When does a Dirac level dive? Critical couplings of the softened and screened field 1/((r + 0.1)(1 + r)) in two dimensions

In the continuum in two dimensions (ħ = c = 1, unit mass), the radial Dirac equations are G′ + κG/r = (1 + E − V)F and F′ − κF/r = (1 − E + V)G. Here V = −ζf, with f = 1/((r + 0.1)(1 + r)). For κ = −1/2, 1/2 and −3/2, bound the ζ at which the lowest level reaches the lower continuum, E = −1. Errors are relative to that ζ.

Bounds are rounded outwards (lower ones down, upper ones up). Errors come from the printed numbers.

At E = −1, eliminating F leaves the form ∫[(G′ + κG/r)²/(ζf) + (2 − ζf)G²] dr, which is positive until the level dives. Completing the square with any y(r) gives ζ ≥ inf L, where L = (2 + y′ − 2κy/r)/((1 + y²)f). Setting the form to zero for a trial G, with averages in G², gives ζ ≤ (1 + √(1 + PK))/P, with P = ⟨f⟩ and K = ⟨(G′/G + κ/r)²/f⟩. From a simple start, and with coefficients from convex optimization, each step adds the term that does best and can be rounded and proved in interval arithmetic, with near ties going to the shorter formula. A few of the others, picked by rank, are compared with it, using unrounded and uncertified optima. The tables give L at a few radii, the lower bound's error, and the time to round and prove it. Errors are measured from the middle of a validated node count's interval.

Take κ = −1/2.
1. With y = 0.8, L = (2 + 0.8/r)/(1.64f) ≥ 1.28, tightest at r ≈ 0.15.
2. Adding r/(0.5 + r) removes 90% of the error. That gain would be about as large with ln(1 + 10r) and 38% with 1/(0.05 + r). With y = 0.1 + 2.58r/(0.5 + r), y′ + y/r = 0.1/r + 10.32(1 + r)/(1 + 2r)² and L ≥ 1.834, tightest at r ≈ 0.048 and 0.36.
3. Adding r/(0.25 + r²) removes 64% of the error. That gain would be 49% as large with √r and 23% with r/√(0.0004 + r²). With y = 0.083 + 3.8r/(0.5 + r) − 0.457r/(0.25 + r²), y′ + y/r = 0.083/r + 15.2(1 + r)/(1 + 2r)² − 3.656/(1 + 4r²)² and L ≥ 1.874, tightest at r ≈ 0.053, 0.23 and 0.65.
4. Adding e^(−50r) removes 44% of the error. That gain would be 90% as large with 1/(0.02 + r) and 41% with 1/(0.1 + r). With y = 0.071 + 3.8r/(0.5 + r) − 0.454r/(0.25 + r²) − 0.07e^(−50r), y′ + y/r = 0.071/r + 15.2(1 + r)/(1 + 2r)² − 3.632/(1 + 4r²)² + (3.5 − 0.07/r)e^(−50r) and L ≥ 1.884, tightest at r ≈ 0.067, 0.21 and 0.66.
A node count gives 1.8965 < ζ < 1.8966.
step | L(0.01) | L(0.065) | L(0.18) | L(0.42) | L(1) | error | time
1 | 5.55 | 1.53 | 1.30 | 1.76 | 3.76 | 33% | 10 ms
2 | 2.392 | 1.844 | 1.872 | 1.842 | 2.241 | 3.3% | 40 ms
3 | 2.333 | 1.877 | 1.877 | 1.882 | 1.928 | 1.2% | 0.1 s
4 | 1.997 | 1.885 | 1.885 | 1.893 | 1.937 | 0.66% | 0.2 s
G = √r e^(−4r) has P ≈ 3.06881 and K = ⟨4²/f⟩ = 7.5, so ζ ≤ 1.923 (1.4%).

Take κ = 1/2.
1. With y = −0.8, L = (2 + 0.8/r)/(1.64f) ≥ 1.28, tightest at r ≈ 0.15.
2. Adding 1/√r removes 87% of the error. That gain would be 92% as large with 1/(0.05 + r). With y = 1 − 0.655/√r, y′ − y/r = −1/r + 0.9825/r^(3/2) and L ≥ 2.32, tightest at r ≈ 0.057 and 0.31.
3. Adding r e^(−5r) removes 56% of the error. That gain would be 97% as large with e^(−10r). With y = 1.3 − 0.68/√r − 2.6r e^(−5r), y′ − y/r = −1.3/r + 1.02/r^(3/2) + 13r e^(−5r) and L ≥ 2.405, tightest at r ≈ 0.10 and 0.52.
A node count gives 2.4712 < ζ < 2.4713.
step | L(0.01) | L(0.057) | L(0.15) | L(0.38) | L(1) | error | time
1 | 5.55 | 1.62 | 1.29 | 1.66 | 3.76 | 48% | 9 ms
2 | 3.09 | 2.33 | 2.38 | 2.35 | 3.90 | 6.1% | 50 ms
3 | 3.144 | 2.418 | 2.409 | 2.427 | 2.918 | 2.7% | 90 ms
G = r^(3/2) e^(−6.4r) has P ≈ 2.23453 and K = ⟨(2/r − 6.4)²/f⟩ = 3671/375 ≈ 9.78933, so ζ ≤ 2.59 (4.8%). G = r³ e^(−15r^(1/3)) has P ≈ 2.03059 and K = ⟨(3.5/r − 5/r^(2/3))²/f⟩ = 6877/912 ≈ 7.54057, so ζ ≤ 2.482 (0.44%).

Take κ = −3/2.
1. With y = 0.9, L = (2 + 2.7/r)/(1.81f) ≥ 3.07, tightest at r ≈ 0.22.
2. Adding 1/(1 + r) removes 94% of the error. That gain would be 99.7% as large with ln(1 + 2r). With y = 3.9 − 3.7/(1 + r), y′ + 3y/r = 11.7/r − 3.7(3 + 2r)/(r(1 + r)²) and L ≥ 3.607, tightest at r ≈ 0.11 and 0.48.
3. Adding r e^(−10r) removes 60% of the error. That gain would be 92% as large with r/(1 + r²). With y = 4.26 − 4.238/(1 + r) + 2.84r e^(−10r), y′ + 3y/r = 12.78/r − 4.238(3 + 2r)/(r(1 + r)²) + 5.68(2 − 5r)e^(−10r) and L ≥ 3.628, tightest at r ≈ 0.15 and 0.62.
A node count gives 3.64189 < ζ < 3.64190.
step | L(0.05) | L(0.12) | L(0.23) | L(0.42) | L(0.9) | error | time
1 | 4.87 | 3.34 | 3.08 | 3.44 | 5.25 | 16% | 10 ms
2 | 3.853 | 3.610 | 3.635 | 3.610 | 3.764 | 0.96% | 50 ms
3 | 3.636 | 3.632 | 3.639 | 3.648 | 3.688 | 0.38% | 0.1 s
G = r^(3/2) e^(−7.5r) has P ≈ 2.55021 and K = ⟨7.5²/f⟩ = 217/8 = 27.125, so ζ ≤ 3.677 (0.96%). G = r^(7/2) e^(−19r^(1/3)) has P ≈ 2.57478 and K = ⟨(2/r − 19/(3r^(2/3)))²/f⟩ = 3582938/132825 ≈ 26.9749, so ζ ≤ 3.6484 (0.18%).

The local and trial bounds alone prove that κ = −1/2 dives before κ = 1/2, and prove that κ = 1/2 dives before κ = −3/2.